The saturation field of a spin-½ Heisenberg strip with four sites, one triangle and one pendant spin per cell

Each cell n ∈ ℤ has spins aₙ, bₙ, cₙ and dₙ of length ½ (ħ = 1), and

H = H₀ − h Sᶻ_total, with H₀ = Σₙ [aₙ·bₙ + bₙ·cₙ + aₙ·cₙ + bₙ·dₙ + cₙ·aₙ₊₁].

Bracket h_sat, the least h at which the polarized state is a ground state.

Upper bounds are rounded up.

The polarized state has ⟨H₀⟩ = 1.25 per cell. A magnon (one spin lowered by a step) of momentum k costs an eigenvalue of h + T, where the Hermitian matrix T has

T_aa = −1.5, T_bb = −1.5, T_cc = −1.5, T_dd = −0.5, T_ab = 0.5, T_ac = 0.5 (1 + e^(−ik)), T_ad = 0, T_bc = 0.5, T_bd = 0.5, T_cd = 0.

With u = cos k, det(h + T) = h⁴ − 5h³ − 0.5uh² + 7.75h² + 1.25uh − 3.75h − 0.375u + 0.375. This is h(h − 2)(h − 0.5)(h − 2.5) at k = 0 and (h − 1)(h − 1.5)(h² − 2.5h + 0.5) at k = π. Over all k, the largest root in h occurs at k = 0. Below it a magnon lowers the energy, so h_sat ≥ h₁ = 2.5, where det(h + T) = −0.375(u − 1).

For each spin let ν = ½ − Sᶻ and β = S⁺. Then, summing the quadratic form over sites, H = const + β†(h + T)β + V, with

V = Σₙ [ν(aₙ)ν(bₙ) + ν(bₙ)ν(cₙ) + ν(aₙ)ν(cₙ) + ν(bₙ)ν(dₙ) + ν(cₙ)ν(aₙ₊₁)].

At h = 2.5, with |A|² = A†A, β†(h + T)β = Σₙ [(1/8) |b⁺ₙ + 4d⁺ₙ|² + (1/56) |4a⁺ₙ + 7b⁺ₙ + 4c⁺ₙ|² + (3/14) |a⁺ₙ + c⁺ₙ|² + (1/2) |c⁺ₙ + a⁺ₙ₊₁|²]. Every part is nonnegative at h₁, so h_sat = h₁ exactly.

For comparison, H is the sum of the translates of

K = a₁·b₁ + b₁·c₁ + a₁·c₁ + b₁·d₁ + c₁·a₂ − h[(1/2) (aᶻ₁ + aᶻ₂) + bᶻ₁ + cᶻ₁ + dᶻ₁],

whose polarized state lies below all its states with 1, 2, 3 and 4 magnons beyond h ≈ 2.6843, 2.059, 1.452 and 0.713 respectively (no larger number needs more than the highest of these), so h_sat ≤ 2.685. Adding to K the best terms that cancel between translates gives 2.50001.

With coupling g on cₙ·aₙ₊₁, the cluster b₁…d₂ confirms each h₁ as h_sat to 0.00001:

g | h₁ | reached at
−1 | 2 | k = 0
0.25 | 2.0471 | k = π
0.5 | 2.1072 | k = π
1.5 | 3 | k = 0
2 | 3.5 | k = 0
3 | 4.5 | k = 0